Local energies for a lattice exciton on a star with six arms

The bonds ⟨ij⟩ are 1–2, 1–3, 1–4, 1–5, 1–6, 1–7. An electron hops with amplitude −t and a hole with −t′. They have energy U on the same site and V on bonded sites. Enclose the lowest eigenvalue E₀ for
  (a) t = 2; t′ = 1; U = −12; V = −1
  (b) t = 1; t′ = 3; U = −4; V = −1
  (c) t = 1; t′ = 4; U = −12; V = −2

Bounds are rounded outwards (lower ones down, upper ones up). Percentages come from the rounded numbers as printed.

(a) Let ψ depend on the particles' sites, in the order named. No off-diagonal element is positive, so by Perron–Frobenius some ground state is nonnegative and has every symmetry. Up to the site permutations (2 3 4 5 6 7) and (2 3), the amplitudes (with their weights) are ψ₁ on [1,1] (1), ψ₂ on [1,2] (6), ψ₃ on [2,1] (6), ψ₄ on [2,2] (6), ψ₅ on [2,3] (30). The weight w counts the configurations that share an amplitude. H is symmetric for the squared norm Σ wψ², and ⟨H⟩ = Σ wψ(Hψ)/Σ wψ². On the amplitudes, H acts as
  (Hψ)₁ = −12ψ₁ − 6ψ₂ − 12ψ₃
  (Hψ)₂ = −ψ₁ − ψ₂ − 2ψ₄ − 10ψ₅
  (Hψ)₃ = −2ψ₁ − ψ₃ − ψ₄ − 5ψ₅
  (Hψ)₄ = −2ψ₂ − ψ₃ − 12ψ₄
  (Hψ)₅ = −2ψ₂ − ψ₃
The row sums are −30, −14, −9, −15, −3, so E₀ ≥ −30 (Gershgorin).

For any positive ψ, the lowest level is a weighted average of the entry-by-entry ratios Hψ/ψ, as the overlap of ψ with that nonnegative ground state shows. So the least ratio is a lower bound (Barta), while ⟨H⟩ is an upper bound. ψ = (4, 1, 1, 1, 1) gives Hψ = (−66, −17, −15, −15, −3), with ratios −16.5, −17, −15, −15, −3. The least gives E₀ ≥ −17, and ⟨H⟩ = (−264 − 102 − 90 − 90 − 90)/(16 + 6 + 6 + 6 + 30) = −159/16 = −9.9375.

ψ = (17, 3, 3, 3, 1) gives Hψ = (−258, −36, −45, −45, −9), with ratios of about −15.18, −12, −15, −15, −9. The least gives E₀ ≥ −258/17 ≥ −15.1765, and ⟨H⟩ = (−4386 − 648 − 810 − 810 − 270)/(289 + 54 + 54 + 54 + 30) = −6924/481 ≤ −14.3950.

ψ = (65, 8, 11, 10, 2) gives Hψ = (−960, −113, −161, −147, −27), with ratios of about −14.77, −14.125, −14.64, −14.7, −13.5. The least gives E₀ ≥ −192/13 ≥ −14.7693, and ⟨H⟩ = (−62400 − 5424 − 10626 − 8820 − 1620)/(4225 + 384 + 726 + 600 + 120) ≤ −14.6804.

Hence −14.7693 ≤ E₀ ≤ −14.6804, a gap of 3.3% of the trial energy's depth below the best unsymmetrized configuration (at −12). Numerically (uncertified) E₀ ≈ −14.6860, so the lower bound has 94% of the slack.

(b) Now
  (Hψ)₁ = −4ψ₁ − 18ψ₂ − 6ψ₃
  (Hψ)₂ = −3ψ₁ − ψ₂ − ψ₄ − 5ψ₅
  (Hψ)₃ = −ψ₁ − ψ₃ − 3ψ₄ − 15ψ₅
  (Hψ)₄ = −ψ₂ − 3ψ₃ − 4ψ₄
  (Hψ)₅ = −ψ₂ − 3ψ₃
The row sums are −28, −10, −20, −8, −4, so E₀ ≥ −28.

ψ = (6, 2, 2, 1, 1) gives Hψ = (−72, −26, −26, −12, −8), with ratios −12, −13, −13, −12, −8. The least gives E₀ ≥ −13, and ⟨H⟩ = (−432 − 312 − 312 − 72 − 240)/(36 + 24 + 24 + 6 + 30) = −57/5 = −11.4.

ψ = (18, 6, 6, 3, 2) gives Hψ = (−216, −73, −63, −36, −24), with ratios of about −12, −12.17, −10.5, −12, −12. The least gives E₀ ≥ −73/6 ≥ −12.1667, and ⟨H⟩ = (−3888 − 2628 − 2268 − 648 − 1440)/(324 + 216 + 216 + 54 + 120) = −1812/155 ≤ −11.6903.

ψ = (50, 17, 14, 8, 5) gives Hψ = (−590, −200, −163, −91, −59), with ratios of about −11.8, −11.76, −11.64, −11.375, −11.8. The least gives E₀ ≥ −59/5 = −11.8, and ⟨H⟩ = (−29500 − 20400 − 13692 − 4368 − 8850)/(2500 + 1734 + 1176 + 384 + 750) ≤ −11.7374.

Hence −11.8 ≤ E₀ ≤ −11.7374, a gap of 0.81% of the trial energy's depth below the best unsymmetrized configuration (at −4). Numerically E₀ ≈ −11.7392, so the lower bound has 97% of the slack.

(c) Now
  (Hψ)₁ = −12ψ₁ − 24ψ₂ − 6ψ₃
  (Hψ)₂ = −4ψ₁ − 2ψ₂ − ψ₄ − 5ψ₅
  (Hψ)₃ = −ψ₁ − 2ψ₃ − 4ψ₄ − 20ψ₅
  (Hψ)₄ = −ψ₂ − 4ψ₃ − 12ψ₄
  (Hψ)₅ = −ψ₂ − 4ψ₃
The row sums are −42, −12, −27, −17, −5, so E₀ ≥ −42.

ψ = (6, 2, 2, 1, 1) gives Hψ = (−132, −34, −34, −22, −10), with ratios −22, −17, −17, −22, −10. The least gives E₀ ≥ −22, and ⟨H⟩ = (−792 − 408 − 408 − 132 − 300)/(36 + 24 + 24 + 6 + 30) = −17.

ψ = (19, 5, 3, 3, 1) gives Hψ = (−366, −94, −57, −53, −17), with ratios of about −19.26, −18.8, −19, −17.67, −17. The least gives E₀ ≥ −366/19 ≥ −19.2632, and ⟨H⟩ = (−6954 − 2820 − 1026 − 954 − 510)/(361 + 150 + 54 + 54 + 30) ≤ −18.8967.

ψ = (90, 23, 13, 11, 4) gives Hψ = (−1710, −437, −240, −207, −75), with ratios of about −19, −19, −18.46, −18.82, −18.75. The least gives E₀ ≥ −19, and ⟨H⟩ = (−153900 − 60306 − 18720 − 13662 − 9000)/(8100 + 3174 + 1014 + 726 + 480) ≤ −18.9408.

Hence −19 ≤ E₀ ≤ −18.9408, a gap of 0.85% of the trial energy's depth below the best unsymmetrized configuration (at −12). Numerically E₀ ≈ −18.9437, so the lower bound has 95% of the slack.